The magnetization curve of the spin-½ Heisenberg checkerboard ladder

Each cell n ∈ ℤ has spins aₙ, bₙ, cₙ and dₙ of length ½ (ħ = 1), and

H = H₀ − h Sᶻ_total, with H₀ = Σₙ [aₙ·cₙ + bₙ·dₙ + cₙ·aₙ₊₁ + dₙ·bₙ₊₁ + aₙ·bₙ + cₙ·dₙ + 0.25 (aₙ·dₙ + bₙ·cₙ)].

Bound M, the ground state's Sᶻ per cell, for h ≥ 0.

Bounds on energies, M and h are rounded outwards (lower ones down, upper ones up). Widths come from the printed bounds.

Let e(h) be the ground-state energy per cell. At h = 0.5, the translates of

K = a₂·c₂ + b₂·d₂ + c₂·a₃ + d₁·b₂ + a₂·b₂ + c₂·d₂ + 0.25 a₂·d₂ + 0.25 b₂·c₂ − 0.4 aᶻ₂ − 0.1 aᶻ₃ − 0.5 bᶻ₂ − 0.5 cᶻ₂ − 0.1 dᶻ₁ − 0.4 dᶻ₂

add up to H. The lowest sectors of K begin at −2.236 for total Sᶻ = −1 (15 states), −2.374 for 0 (20), −2.489 for 1 (15) and −1.296 for 2 (6). So e(0.5) ≥ −2.489.

Below, L ≤ e comes in the same way from clusters of up to ten spins, with the best added operator that cancels between translates. These are separate certificates, which are not printed, and L(0.5) = −2.243 improves on the bound from K. A matrix-product state with ⟨H₀⟩ ≤ ε and magnetization m (both rounded safely) gives e ≤ U = ε − hm, rounded up. Reversing all spins shows that M ≥ 0 for h > 0. A ground state at h is a trial state at h′, so (h′ − h)M ≤ U(h) − L(h′), and the best h′ on each side gives the last column. A cluster certificate proves M = 2 for h > 3.001.

h | ε | m | U | L | proved M
0 | −2.2099 | 0 | −2.2099 | −2.234 | within ±0.067
0.25 | −2.2099 | 0 | −2.2099 | −2.236 | 0 to 0.14
0.5 | −2.2099 | 0 | −2.2099 | −2.243 | 0 to 0.34
0.75 | −2.0631 | 0.2419 | −2.2445 | −2.294 | 0.01 to 0.50
1 | −1.9297 | 0.3948 | −2.3245 | −2.388 | 0.16 to 0.64
1.25 | −1.7659 | 0.5404 | −2.4414 | −2.493 | 0.29 to 0.79
1.5 | −1.5628 | 0.6881 | −2.5949 | −2.641 | 0.41 to 0.92
1.75 | −1.3138 | 0.8412 | −2.7859 | −2.832 | 0.58 to 1.07
2 | −1.0168 | 1 | −3.0168 | −3.052 | 0.75 to 1.23
2.25 | −0.678 | 1.1587 | −3.285 | −3.326 | 0.93 to 1.37
2.5 | −0.2675 | 1.3314 | −3.596 | −3.627 | 1.08 to 1.52
2.75 | 0.2627 | 1.533 | −3.953 | −3.976 | 1.30 to 1.69
3 | 1.62501 | 2 | −4.37499 | −4.37501 | 1.59 to 2
3.25 | 1.625 | 2 | −4.875 | −4.875 | 2

The trial states stay at m ≈ 0 from h = 0 to 0.5, but with U − L up to 0.0331 there, M is held only loosely. The trial state at h = 0 has, averaged over n, ⟨aₙ·cₙ⟩ = −0.312, ⟨bₙ·dₙ⟩ = −0.312, ⟨cₙ·aₙ₊₁⟩ = −0.384, ⟨dₙ·bₙ₊₁⟩ = −0.384, ⟨aₙ·bₙ⟩ = −0.458, ⟨cₙ·dₙ⟩ = −0.458, ⟨aₙ·dₙ⟩ = 0.195 and ⟨bₙ·cₙ⟩ = 0.195.

At h = 0.25, the rows 0 and 0.5 give (−2.234 + 2.2099)/0.25 ≤ M ≤ (−2.2099 + 2.243)/0.25. That interval depends on the cluster (a run of sites in the order a₁, b₁, c₁, d₁, a₂, …) as follows.

best of up to three clusters of each length, by the sum of both L | L(0) | L(0.5) | M(0.25) | width, as a part of saturation | time
d₁…a₃ | −2.342 | −2.489 | 0 to 1.12 | 56% | 0.1 s
a₁…c₂ | −2.327 | −2.376 | 0 to 0.67 | 34% | 0.3 s
c₁…b₃ | −2.303 | −2.306 | 0 to 0.39 | 20% | 0.5 s
b₁…b₃ | −2.26 | −2.264 | 0 to 0.22 | 11% | 2 s
first table (up to 10 spins) | −2.234 | −2.243 | 0 to 0.14 | 7.0% | 6 s

The rounded table can't prove an exactly flat plateau, but it limits how wide one can be. A state of magnetization M has ⟨H₀⟩ ≥ L + hM for every row of the first table. To be a ground state it must lie at or below every trial energy, which is possible only between the fields listed here for chosen values of M.

M | ⟨H₀⟩ ≥ | lowest h | highest h
0 | −2.234 | 0 | (−2.0631 + 2.234)/0.2419 ≤ 0.71
1 | −1.052 | (−1.052 + 1.3138)/(1 − 0.8412) ≥ 1.64 | (−0.678 + 1.052)/(1.1587 − 1) ≤ 2.36